The mean square radius and inner probability of a donor at the centre of a harmonic dot, for l = 3

One particle moves in the 3D continuum with H = −½∇² + V, where V = −1/r + r²/8. Its lowest state with angular momentum l = 3 is ψ, with energy E₀. Enclose the mean square radius ⟨r²⟩ and the inner probability P that r < 3, using trial functions that are r³ exp(−κr) times a polynomial of n terms. Bounds are rounded outwards. Widths are taken from the printed bounds; other table entries, intermediate steps and diagnostics use unrounded values.

The bound τ is rounded up, except where it multiplies another number. The table's energies E are rounded up too.

As r² is convex in 1/r, it lies above its tangent at r = 3, 27 − 54/r. So V ≥ 27/8 − 31/(4r), and the second l = 3 level is at least β = 27/8 − (31/4)²/50 = 1739/800 ≈ 2.173.

Take the radial trial function φ = (1 − 3r)g, with g = r³ exp(−2r). Averages over the density g²r² are [rᵏ] = (k + 8)!/(40320×4ᵏ). Hφ = hg, with h = 19/r − 29 + 6r + r²/8 − 3r³/8. The squared norm is 1 − 27/2 + 405/8 = 305/8, while [(1 − 3r)h] = 19/2 − 86 + 837/4 − 6435/64 − 1485/128 + 13365/256 = 18639/256 ≈ 72.8086 and [h²] ≈ 142.031. So E ≈ 1.9097, which before rounding leaves the variance σ² ≈ 0.078314. By Temple and Eckart, φ's angle to ψ has tan θ ≤ τ = σ/(β − E) = 0.27985/0.26402 ≈ 1.060.

A small angle alone does not bound an unbounded A. But expanding ⟨ψ|A|φ⟩ about either state shows that their means differ by at most τ(Δ + Δ_ψ), where Δ and Δ_ψ are the standard deviations of A in φ and ψ. For A = r², φ has ⟨A⟩ = 2115/244 ≈ 8.668 and ⟨A²⟩ = 3267/32, so Δ = 5.192. The gap limits ψ's spread: Aψ's excited part has the energy ½⟨A′²⟩, so Δ_ψ² ≤ ⟨A′²⟩/(2(β − E)) = 7.575⟨r²⟩. The unknown X = ⟨r²⟩ then obeys X ≤ 14.17 + 2.917√X, so X ≤ 30.21. From below, A ≥ 0 is enough (Weinhold): ⟨A⟩ ≥ ⟨ψ|A|φ⟩²/8.668 ≥ (8.668 − 1.060×5.192)²/(8.668(1 + τ²)) ≈ 0.5440.

In φ, P = 1 − 61735 exp(−12) ≈ 0.6207 = sin²(0.9073). A projector's angle changes by at most θ ≤ 0.8145, so P lies in [0.00, 1.00].

Each row takes the round κ with the least τ, in a range set by a numerical estimate of ⟨r⟩, with round coefficients up to n = 2 and Ritz vectors beyond, all evaluated in exact rationals. The times leave out the search:
n | κ | ms | E | σ | τ | ⟨r²⟩ in φ | in ψ | P in φ | in ψ
1 | 8/5 | 0.3 | 1.97864 | 0.530 | 2.72 | 8.789 | [0, 121] | 0.6204 | [0.00, 1.00]
2 | 2 | 0.7 | 1.90974 | 0.280 | 1.06 | 8.668 | [0.5, 30.3] | 0.6207 | [0.00, 1.00]
3 | 7/3 | 1 | 1.89175 | 0.192 | 0.683 | 8.629 | [2.2, 20.1] | 0.6187 | [0.091, 0.996]
4 | 2 | 2 | 1.88037 | 0.123 | 0.421 | 8.390 | [4.3, 14.4] | 0.6265 | [0.242, 0.935]
6 | 8/3 | 3 | 1.87676 | 0.0373 | 0.126 | 8.282 | [7.18, 9.82] | 0.6339 | [0.510, 0.749]
8 | 10/3 | 4 | 1.87650 | 0.00894 | 0.0301 | 8.272 | [8.02, 8.63] | 0.6331 | [0.603, 0.662]
12 | 10/3 | 10 | 1.87649 | 0.000832 | 0.00280 | 8.271 | [8.248, 8.304] | 0.6329 | [0.6302, 0.6357]

The last intervals are 0.68% and 0.87% of their middles wide. Finite differences (uncertified) give ⟨r²⟩ = 8.271 and P = 0.6329, and the rest of the spectrum from 2.9, so β keeps 29% of the gap. The worked φ's true tan θ is 0.13, against 1.1. For ⟨r²⟩, the true Δ_ψ is 4.02, against the last row's bound of 7.48.